The Neumann gap of a polyomino of 24 squares

· · · A · B · · ·
· C · D E F · · ·
· G · H I J · · ·
· K L M N O P Q R
S T · U V W · · ·
· · · · · X · · ·

With ∂ψ/∂n = 0 on the boundary of these 24 unit squares, the continuum −∇² has λ₁ = 0. Bound λ₂. Refine the bounds with high-order elements.

Bounds are rounded outwards (lower ones down, upper ones up). Widths come from the printed bounds.

Let m be the mean of ψ on a square. Over adjacent pairs, Σ(m − m′)² ≤ ∫|∇ψ|², and the variance within the squares is at most ∫|∇ψ|²/π². Adding the variances between and within them gives 1/λ₂ ≤ 1/a + 1/π², where a is the gap of the squares' graph Laplacian.

Dropping DH, FJ, HM, JO, MU and OW leaves a tree. Join every pair of squares by its path. By Cauchy–Schwarz, 24/a is at most the largest total length of the paths through one link.

link | smaller side | sizes | each side's summed distances to it | total length
MN | CGKLMST | 7, 17 | 17, 39 | 7×17 + 17×17 + 7×39 = 681
IN | ABDEFHIJ | 8, 16 | 13, 42 | 8×16 + 16×13 + 8×42 = 672
LM | CGKLST | 6, 18 | 11, 56 | 6×18 + 18×11 + 6×56 = 642
KL | CGKST | 5, 19 | 6, 74 | 5×19 + 19×6 + 5×74 = 579
EI | ABDEF | 5, 19 | 6, 60 | 5×19 + 19×6 + 5×60 = 509
NO | OPQR | 4, 20 | 6, 53 | 4×20 + 20×6 + 4×53 = 412
NV | UVWX | 4, 20 | 4, 55 | 4×20 + 20×4 + 4×55 = 380
OP | PQR | 3, 21 | 3, 73 | 3×21 + 21×3 + 3×73 = 345
GK | CG | 2, 22 | 1, 96 | 2×22 + 22×1 + 2×96 = 258
KT | ST | 2, 22 | 1, 96 | 2×22 + 22×1 + 2×96 = 258
PQ | QR | 2, 22 | 1, 94 | 2×22 + 22×1 + 2×94 = 254
DE | AD | 2, 22 | 1, 82 | 2×22 + 22×1 + 2×82 = 230
EF | BF | 2, 22 | 1, 82 | 2×22 + 22×1 + 2×82 = 230
VW | WX | 2, 22 | 1, 76 | 2×22 + 22×1 + 2×76 = 218
CG | C | 1, 23 | 0, 118 | 23 + 118 = 141
ST | S | 1, 23 | 0, 118 | 23 + 118 = 141
QR | R | 1, 23 | 0, 116 | 23 + 116 = 139
AD | A | 1, 23 | 0, 104 | 23 + 104 = 127
BF | B | 1, 23 | 0, 104 | 23 + 104 = 127
WX | X | 1, 23 | 0, 98 | 23 + 98 = 121
UV | U | 1, 23 | 0, 78 | 23 + 78 = 101
HI | H | 1, 23 | 0, 70 | 23 + 70 = 93
IJ | J | 1, 23 | 0, 70 | 23 + 70 = 93

So a ≥ 8/227 and λ₂ ≥ 0.0351. The full Laplacian has the diagonal (1, 1, 1, 3, 3, 3, 2, 3, 4, 3, 3, 2, 4, 4, 4, 2, 2, 1, 1, 2, 2, 3, 3, 1). With 0.082 taken off it, the pivots are 0.918, 0.918, 0.918, 1.83, 2.37, 1.41, 0.829, 2.21, 2.60, 1.45, 1.71, 1.33, 2.48, 2.58, 2.30, 1.48, 1.24, 0.114, 0.918, −0.153, 1.86, 1.88, 1.09, 0.0032. Only T's is negative, so a > 0.082 and λ₂ ≥ 0.0813. From above, try a bilinear ψ with these corner values:

  ·   ·   ·  −5  −5  −7  −7   ·   ·   ·
  ·  23  23  −5  −5  −6  −7   ·   ·   ·
  ·  21  22  −3  −4  −6  −7   ·   ·   ·
  ·  19  16   3  −3  −6  −8 −12 −15 −16
 21  20  16   3  −2  −5  −8 −12 −15 −16
 21  20  20  −1  −2  −6  −6   ·   ·   ·
  ·   ·   ·   ·   ·  −7  −6   ·   ·   ·

Summed from A to X, ∫|∇ψ|² = (0 + 4 + 16 + 16 + 16 + 6 + 118 + 172 + 40 + 16 + 76 + 1014 + 184 + 60 + 40 + 96 + 54 + 6 + 6 + 64 + 94 + 76 + 24 + 4)/6 = 367, ∫ψ² = (900 + 1642 + 17830 + 658 + 1000 + 1524 + 13744 + 190 + 832 + 1648 + 11380 + 3756 + 94 + 606 + 1660 + 3648 + 6588 + 8652 + 15132 + 13024 + 52 + 544 + 1416 + 1408)/36 = 2998 and ∫ψ = 5/4. Without its mean, ψ gives λ₂ ≤ 0.123. On triangles of diameter h, Crouzeix–Raviart elements with Liu's correction, and conforming linear ones, give these lower and upper bounds:

h | edges | lower | upper | width/upper | time
1 | 163 | 0.092 | 0.123 | 25% | 10 ms
1/2 | 614 | 0.100 | 0.112 | 11% | 30 ms
1/4 | 2380 | 0.1033 | 0.1081 | 4.4% | 60 ms
1/8 | 9368 | 0.1046 | 0.1066 | 1.9% | 0.5 s (also bounding λ₃ to λ₆)

The finest mesh also proves λ₃ ≥ ρ = 0.218. For a normalized trial state u of energy Λ < ρ and a field σ with div σ = −Λu and σ·n = 0 on the walls, let η² = ∫|σ − ∇u|². Lehmann–Goerisch gives 1/λ₂ ≤ 1/Λ + ρη²/(Λ²(ρ − Λ)).

degree | triangles | η² | lower | upper Λ | width/upper | time
2 | 96 | 0.0038 | 0.1012 | 0.1083 | 6.6% | 30 ms
3 | 336, graded | 4.77×10⁻⁵ | 0.105540 | 0.105633 | 0.088% | 70 ms
4 | 576, graded | 1.36×10⁻⁶ | 0.1055966 | 0.1055993 | 0.0026% | 0.2 s